Borromean windows of AAAAB and its parts, in soft-core wells

Particles move in the three-dimensional continuum at zero total momentum, with H = Σkᵢpᵢ² + gΣxᵢⱼ v(rᵢⱼ), p = −i∇ and v(r) = 1.5 exp(−(r/0.7)²) − exp(−r²). Here k = ħ²/2m is 1/10 for A and 1 for B, and x is 0 for AA and 1 for AB. Like particles are bosons. For AAB, AAAB and AAAAB, numbered as written, bound the critical g above which H has negative spectrum. Which can be bound while none of their parts is?

Bounds are rounded outwards (lower ones down, upper ones up), which can only narrow a proved window. The table's ratios come from the printed bounds, and are also rounded outwards.

Counting nodes at zero energy shows that p² + gv first binds at g₀ ∈ [7.2314, 7.2315]. So a pair binds at g₀(kᵢ + kⱼ)/x, which is in [7.954, 7.955] for AB.
If the kinetic energy T is at least Σaᵢⱼpᵢⱼ², with each pᵢⱼ conjugate to rᵢⱼ, then H ≥ 0 for g ≤ g₀ min(a/x). The naive shares (kᵢ + kⱼ)/(number of bodies − 1) drop each pair's overall motion, and Hall and Post's (kᵢ + kⱼ)(mᵢ + mⱼ)/Σm do not. Better still, take a simplex with squared edges Dᵢⱼ, put (Dⱼₗ − Dᵢₗ)/2Dᵢⱼ of each spectator's pₗ into pᵢⱼ, match T whenever pᵢ = −pⱼ and the rest vanish, and tune D until a is nearly proportional to x. Shares and their equations are exact rationals, used unrounded, and decimals of a/x are rounded down. In the other direction, a trial state has negative energy above g = ⟨T⟩/⟨−Σxv⟩.

AAB. For AB, the naive a/x = 11/20 gives 3.977, and Hall and Post's 0.5761 gives 4.166. Edges D₁₂ = 10 and D₁₃ = 14 give p₁₂ = (p₁ − p₂)/2 and p₁₃ = (p₁ − p₃)/2 + (1/7)p₂. Matching needs
a₁₂ + (25/98) a₁₃ = 0.2
(1/4) a₁₂ + 1.4133 a₁₃ ≈ 1.1
so T ≈ 0.001512 p₁₂² + 0.7781 (p₁₃² + p₂₃²). Now a/x ≥ 0.7780, and nothing binds up to 5.626.

AAAB. For AB, the naive a/x = 11/30 gives 2.651, and Hall and Post's 0.3903 gives 2.822. Edges D₁₂ = 19 and D₁₄ = 24 give p₁₂ = (p₁ − p₂)/2 and p₁₄ = (p₁ − p₄)/2 + (5/48)(p₂ + p₃). Matching needs
(3/2) a₁₂ + 0.3134 a₁₄ ≈ 0.2
(1/2) a₁₂ + 1.7300 a₁₄ ≈ 1.1
so T ≈ 0.0005340 (p₁₂² + p₁₃² + p₂₃²) + 0.6357 (p₁₄² + p₂₄² + p₃₄²). Now a/x ≥ 0.6356, and nothing binds up to 4.596.

AAAAB. For AB, the naive a/x = 11/40 gives 1.988, and Hall and Post's 0.2951 gives 2.133. Edges D₁₂ = 17 and D₁₅ = 20 give p₁₂ = (p₁ − p₂)/2 and p₁₅ = (p₁ − p₅)/2 + (3/40)(p₂ + p₃ + p₄). Matching needs
2 a₁₂ + 0.3613 a₁₅ ≈ 0.2
(3/4) a₁₂ + 1.9919 a₁₅ ≈ 1.1
so T ≈ 0.0002693 (p₁₂² + p₁₃² + p₁₄² + p₂₃² + p₂₄² + p₃₄²) + 0.5521 (p₁₅² + p₂₅² + p₃₅² + p₄₅²). Now a/x ≥ 0.5521, and nothing binds up to 3.992.

Sums of correlated Gaussians (their number and time in brackets) give upper bounds. The last column is the critical g relative to the g at which one of the cluster's pairs first binds, so it is at most 1.
cluster | critical g ≥ | ≤, small basis | ≤, large basis | ratio
AAB | 5.626 | 6.690 (8, 0.2 s) | 6.658 (32, 1.1 s) | [0.707, 0.838]
AAAB | 4.596 | 5.756 (6, 0.3 s) | 5.732 (28, 4.0 s) | [0.577, 0.721]
AAAAB | 3.992 | 5.126 (6, 1.1 s) | 5.112 (28, 30 s) | [0.501, 0.643]
AAB is bound with no bound part for 6.658 < g ≤ 7.954. AAAB has negative spectrum before any pair does, but AAB is only excluded up to 5.626, so which of them binds first is undecided. AAAAB has negative spectrum before any pair does, but AAAB is only excluded up to 4.596, so which of them binds first is undecided.